Densest packings on the NbO net that avoid given separations

The infinite NbO net consists of the integer points (x, y, z) with one or two odd coordinates, with metric R² = x² + y² + z². Each site has an occupation n = 0 or 1. Pairs fall into symmetry classes, and no two particles may form a pair of an excluded class.

class | R² | example | pairs per site
1 | 1 | (1,0,0) to (1,1,0) | 2
4 | 4 | (0,1,0) to (2,1,0), a site at its midpoint | 2
4′ | 4 | (−1,0,0) to (1,0,0), no site at its midpoint | 1
5 | 5 | (−1,0,0) to (1,1,0) | 8
7′ | 8 | (0,0,1) to (2,2,1), no site at its midpoint | 2

Bound the greatest density θ of this hard-core gas, over all configurations, when the excluded classes are {1, 4′}, {1, 4, 4′}, {1, 4, 4′, 5} or {1, 4, 4′, 5, 7′}.

An inequality that holds in every state of a small cluster can be averaged over all the cluster's symmetry images. That makes it a linear constraint on θ = ⟨n⟩ and on each class's P = ⟨nᵢnⱼ⟩ in any configuration, periodic or not. Below, a, b, c, … are the values on a cluster's sites, in order, and brackets give the classes of their pairs.

Excluding {1, 4′}.
On the pair a (1,0,0), b (1,1,0) [excluded], ⟨(1−a)(1−b)⟩ = 1 − 2θ ≥ 0. Hence θ ≤ 1/2.
On the 5-site cluster a (0,1,0), b (−1,1,0), c (−1,0,0), d (1,0,0), e (1,1,0) [ab, bc, cd, de, ea excluded], one of a ≠ b, b ≠ c, c ≠ d, d ≠ e, e ≠ a must fail. Their failure rates obey 5(1 − 2θ) ≥ 1, or 2 − 5θ ≥ 0. Hence θ ≤ 2/5.
On a cluster of 21 sites, optimized weights (not listed), checked on all 7,105 allowed states, give 28 − 81θ ≥ 0. Hence θ ≤ 28/81.
With particles only where x + 2y + z ≡ 1 mod 4 (6-site cell, space group Cmcm), θ = 1/3, which is 1/81 short.

Excluding {1, 4, 4′}.
On (0,1,0), (1,1,0), (2,1,0) [all pairs excluded], only one particle fits, so 1 − 3θ ≥ 0. Hence θ ≤ 1/3.
With particles only where x + y + z ≡ 0 mod 3 (9-site cell, space group P-3m1), θ = 1/3 is attained.

Excluding {1, 4, 4′, 5}.
On a (1,0,0), b (−1,1,0), c (1,1,0), d (1,2,0) [all pairs excluded], only one particle fits, so 1 − 4θ ≥ 0. Hence θ ≤ 1/4.
With particles only where x − y + z ≡ 0 mod 4 (12-site cell, space group R-3m), θ = 1/4 is attained.

Excluding {1, 4, 4′, 5, 7′}.
On a (2,0,−1), b (0,−1,0), c (1,0,0), d (0,1,0), e (2,0,1) [ae, bd excluded; ac, bc, cd, ce in a further class 2, with R² = 2; ab, ad, be, de in a further class 6, with R² = 6], the integer N = a+b−c+d+e has ⟨N⟩ = 3θ and ⟨N²⟩ = 5θ − 8P₂ + 8P₆, so N(N−1) ≥ 0 gives θ − 4P₂ + 4P₆ ≥ 0. On a (1,0,0), b (0,1,0), c (2,1,0), d (1,2,0), e (0,1,2), f (2,1,2) [ad, bc, be, bf, ce, cf, ef excluded; ab, ac, bd, cd in 2; ae, af, de, df in 6], N = b+c+e+f−a−d has ⟨N⟩ = 2θ and ⟨N²⟩ = 6θ − 8P₂ − 8P₆, so N(N−1) ≥ 0 gives θ − 2P₂ − 2P₆ ≥ 0. On a (−1,−1,0), b (0,−1,0), c (1,−1,0), d (−1,0,0), e (1,0,0), f (−1,1,0), g (0,1,0), k (1,1,0) [ab, ac, ad, ae, af, ag, ak, bc, bf, bg, bk, cd, ce, cf, cg, ck, de, df, dk, ef, ek, fg, fk, gk excluded; bd, be, dg, eg in 2], N = a+b+c+d+e+f+g+k has ⟨N⟩ = 8θ and ⟨N²⟩ = 8θ + 8P₂, so (N−1)(N−2) ≥ 0 gives 1 − 8θ + 4P₂ ≥ 0. Adding these three with weights 1, 2 and 2 cancels P₂ and P₆ and leaves 2 − 13θ ≥ 0. Hence θ ≤ 2/13.
With particles only at (1,0,0), (0,1,0), (0,0,1), (3,0,2), (0,3,2), with periods (1,1,3), (4,0,0), (0,4,0) (36-site cell, space group C2/m), θ = 5/36, which is 7/468 short.

excluded classes | sites in the largest cluster that the bound uses | upper bound | packing's density | gap relative to that density
{1, 4′} | 21 | 28/81 | 1/3 | 3.7%
{1, 4, 4′} | 3 | 1/3 | 1/3 | 0
{1, 4, 4′, 5} | 4 | 1/4 | 1/4 | 0
{1, 4, 4′, 5, 7′} | 8 | 2/13 | 5/36 | 11%